Heat-bath dynamics of a lattice gas with excluded distances

Each site of an infinite chain is empty (0) or holds a particle (1). There may be no pair of particles at distance 2. A configuration's weight has a factor 2 for each particle and 2 for each pair of particles at distance 1. At rate 1 each site is redrawn given all the others. Bound the generator's gap Δ in equilibrium.

All bounds are rounded outwards (lower ones down, upper ones up). The percentage width comes from the printed bounds, as does the percentage after “at least”, which is rounded down.

Minus the generator is H = Σhᵢ, with projectors hᵢ = 1 − (conditional average over site i). In each context, with a dot for that site, the odds of 0:1 are
1:2 in 00·00
1:4 in 00·10 01·00
Elsewhere its value is forced.
The moves connect all fillings of 3 or more sites, so only constants are invariant.

Path coupling gives Δ ≥ κ if a one-site difference between two copies always heals faster, by κ, than it spreads. It spreads to a neighbour at the difference of that neighbour's two flip rates. The worst contexts, one for each net rate:
context | healing rate | spreading rates at offsets −2,−1,1,2 | net
1000·0001 | 1 | 0, 2/15, 2/15, 0 | 11/15
0000·0011 | 1 | 2/3, 2/15, 0, 0 | 1/5
0000·0001 | 1 | 2/3, 2/15, 2/15, 0 | 1/15
0000·0000 | 1 | 2/3, 2/15, 2/15, 2/3 | −3/5
0001·0010 | 1 | 4/5, 2/15, 0, 4/5 | −11/15
So it fails.

H² is H plus anticommutators, and only nearby ones can be negative. They obey {hᵢ,hⱼ} ≥ −c(hᵢ + hⱼ), with c the largest canonical correlation below 1 between the two sites, given the rest. The leading cases at each distance, one for each nonzero value:
context | joint weights | c²
00··00 | [[1,2], [2,8]] | 4²/(3·10·3·10) = 4/225
00·0·00 | [[1,2], [2,0]] | 4²/(3·2·3·2) = 4/9
00·0·10 | [[1,4], [2,0]] | 8²/(5·2·3·4) = 8/15
00·1·00 | [[1,4], [4,0]] | 16²/(5·4·5·4) = 16/25
So c ≤ 2/15 and 4/5 at distances 1 and 2: H² ≥ (1 − 2Σc)H has coefficient −13/15 and fails.

The transfer matrix on 00, 01, 10, 11 is [[1,2,0,0], [0,0,1,4], [1,0,0,0], [0,0,1,0]]. From x⁴ − x³ − 2x − 8 = 0 its top eigenvalue is 2.185, with left vector (1, 0.9152, 1.185, 1.675) and right (1, 0.5927, 0.4576, 0.2094). Unrounded, these give P(000) = 0.1879, P(001) = 0.2227, P(010) = 0.0787, P(011) = 0.1440, P(100) = 0.2227, P(110) = 0.1440.

Upper bounds. A test function Σₓe^(ikx)uₓ gives Δ ≤ f/S, its Dirichlet form over its variance, per site. Below, [w] is 1 where the string w occurs and 0 elsewhere. For u = [0] at k = π/2, f sums probability × rate × |change|² over one direction of each move that contributes: (1→0)1 0.144 × 1/5 × 1; 0(1→0)0 0.0787 × 1/3 × 1; 1(1→0) 0.144 × 1/5 × 1. S is the Fourier sum of the covariances at all distances, and both come from unrounded values. The best few distinct bounds from each length of string, with k the best multiple of π/2 or π/3 for each u:
u | mean | covariance at distance 0, 1, … | k | S | f | Δ ≤
[0] | 0.633 | 0.232, 0.00954, −0.134 | π/2 | 0.855 | 0.0838 | 0.0981
[00] | 0.411 | 0.242, 0.0193, −0.0826 | π/2 | 0.672 | 0.110 | 0.164
[01] | 0.223 | 0.173, −0.0496, −0.0496 | π/2 | 0.475 | 0.0838 | 0.177
[001] | 0.223 | 0.173, −0.0496, −0.0496 | π/2 | 0.475 | 0.0838 | 0.177
[011] | 0.144 | 0.123, −0.0207, −0.0207 | π/2 | 0.277 | 0.0576 | 0.208
[0011] | 0.144 | 0.123, −0.0207, −0.0207, −0.0207 | π/2 | 0.277 | 0.0576 | 0.208
Optimizing u on 3, 4, 5, 7, 9 sites (2, 3, 6, 15, 40 parameters, 0.08 s) gives Δ ≤ 0.0959, 0.0958, 0.0767, 0.0765, 0.0765 at k = 23π/48.

Lower bounds. Let εₘ be the least nonzero level of m consecutive terms with the worst fixed boundary. Terms more than 2 apart commute, so their products are ≥ 0, and ‖h‖ ≤ 1. Squaring the block and adding its translates, as Knabe did, then gives Δ ≥ (mεₘ − 2²)/(m − 2), which no length below makes positive. A semidefinite program also finds a γ for which H² − γH splits into positive m-term pieces and positive distant products, so Δ ≥ γ.
m | largest matrix | εₘ ≥ | that boundary | unknowns in the program | γ | seconds
3 | 6 | 1/5 | 01…10 | 12 | fails (≈ −0.55) | 0.03
4 | 9 | 0.2068 | 00…00 | 43 | fails (≈ −0.54) | 0.04
5 | 15 | 0.1654 | 00…10 | 130 | fails (≈ −0.020) | 0.06
6 | 25 | 0.1537 | 00…00 | 371 | fails (≈ −0.014) | 0.1
7 | 40 | 0.1389 | 01…10 | 1020 | 0.0711 | 0.4
8 | 64 | 0.1334 | 00…00 | 2754 | 0.0740 | 5
9 | 104 | 0.1236 | 00…00 | 7344 | 0.0747 | 72

So 0.0747 ≤ Δ ≤ 0.0765, a width of 2.4% of the upper bound. The level ε₉ exceeds Δ by at least 61%.